Temple and Schur bounds for Fe₄ as a sulfide-bridged chain

All 4 sites are Fe²⁺ (s = 2). H = Σ J Sᵢ·Sⱼ over 3 bonds (model values, cm⁻¹):
J = 50 on 2–3, 3–4
J = 40 on 1–2
Bound E(S), the lowest energy of total spin S, and find the ground state's spin.

Bounds are rounded outwards (lower ones down, upper ones up), and the squared elements w and the terms of Schur's sum are rounded up. Errors and differences come from the printed numbers.

With S(…) summing spins, H is H₀ = 50 S(2,4)·S₃ plus V = 40 S₁·S₂. If S(2,4) and S(2,3,4) have spins a and b, H₀ has Kambe's levels ε = −25 a(a+1) + 25 b(b+1) − 150. Also 40 S₁·S₂ ≥ −40×2×(2 + 1) = −240.

By Weyl, a sector's nth level is at least its nth ε − 240; ρ is this bound for n = 2. Its first Kambe state has ⟨H⟩ = η ≥ E, where each bond of V adds J × projection factors × the dot product of the groups it joins. V's squared elements w to other states follow from 6j symbols, and only nonzero ones are listed. Temple gives E ≥ η − Σw/(ρ − η) if η < ρ. The Schur complement gives E ≥ L if L < ρ and Σ w/(ε − 240 − L) ≤ η − L.

S = 0, 5 multiplets: (a, b) = (4, 2) at ε = −500, (3, 2) at −300, (2, 2) at −150, (1, 2) at −50, …
  η = −500 + 40×(5/6)×(−6) = −700, and ρ = −540.
  To (3, 2) at −300: w = 40²×9/7 < 2058
  Temple: E ≥ −700 − 2058/160 ≥ −712.87.
  Schur: L = −711.97 works, as 2058/171.97 ≤ 11.968 ≤ 11.97.

S = 1, 12 multiplets: (a, b) = (4, 2) at ε = −500, (3, 1) at −400, (4, 3) at −350, (3, 2) at −300, …
  η = −500 + 40×(5/6)×(−5) = −2000/3, between −666.6667 and −666.6666, and ρ = −640.
  To (3, 1) at −400: w = 40²×81/70 < 1851.5
  To (4, 3) at −350: w = 40²×5/9 < 888.89
  To (3, 2) at −300: w = 40²×25/28 < 1428.6
  To (3, 3) at −150: w = 40²×1/105 < 15.239
  Temple: E ≥ −666.6667 − 4184.229/26.6666 ≥ −823.58, worse than Weyl's −740.
  Schur: L = −709.32 works, as 1851.5/69.32 + 888.89/119.32 + 1428.6/169.32 + 15.239/319.32 ≤ 26.7095 + 7.4497 + 8.4373 + 0.0478 = 42.6443 ≤ 42.6533.

S = 2, 16 multiplets: (a, b) = (4, 2) at ε = −500, (3, 1) at −400, (4, 3) at −350, (2, 0) at −300, …
  η = −500 + 40×(5/6)×(−3) = −600, and ρ = −640.
  To (3, 1) at −400: w = 40²×27/10 = 4320
  To (4, 3) at −350: w = 40²×10/7 < 2286
  To (3, 2) at −300: w = 40²×9/28 < 514.3
  To (3, 3) at −150: w = 40²×6/245 < 39.19
  Temple fails, as η ≥ ρ.
  Schur: L = −698.42 works, as 4320/58.42 + 2286/108.42 + 514.3/158.42 + 39.19/308.42 ≤ 73.948 + 21.085 + 3.247 + 0.128 = 98.408 ≤ 98.42.

S = 3, 17 multiplets: (a, b) = (4, 2) at ε = −500, (3, 1) at −400, (4, 3) at −350, (3, 2) at −300, …
  η = −500 + 0 = −500, and ρ = −640.
  To (3, 1) at −400: w = 40²×108/35 < 4938
  To (4, 3) at −350: w = 40²×15/7 < 3429
  To (3, 3) at −150: w = 40²×9/245 < 58.78
  Temple fails, as η ≥ ρ.
  Schur: L = −676.24 works, as 4938/36.24 + 3429/86.24 + 58.78/286.24 ≤ 136.259 + 39.762 + 0.206 = 176.227 ≤ 176.24.

Diagonalization certifies −707.5147 ≤ E(0) ≤ −707.5146. Errors from that upper end, relative to η − E ≈ −700 + 707.5146 = 7.5146, with Schur and Ritz keeping the lowest Kambe states exactly:
  Weyl: ≥ −740 (432%)
  Temple: ≥ −712.87 (71%)
  1 state: ≥ −711.97 (59%), ≤ −700 (100%)
  2 states: ≥ −707.71 (2.6%), ≤ −707.16 (4.7%)
  3 states: ≥ −707.5217 (0.094%), ≤ −707.500 (0.19%)
  4 states: ≥ −707.5151 (<0.01%), ≤ −707.5140 (<0.01%)
Second-order perturbation theory, −700 − 2058/200 ≈ −710.29, is too low by 37% of η − E.

For other spins Weyl gives E(4) ≥ −740 from (4, 2), E(5) ≥ −590 from (4, 3), E(6) ≥ −390 from (4, 4), and no less for the rest. Schur improves that to E(4) ≥ −604.24. That leaves S = 0 and 1 open. With every sector diagonalized, E(0) ≤ −707.5146 and any other spin has E ≥ −686.851, so 0 is lowest, by at least 20.6636 cm⁻¹.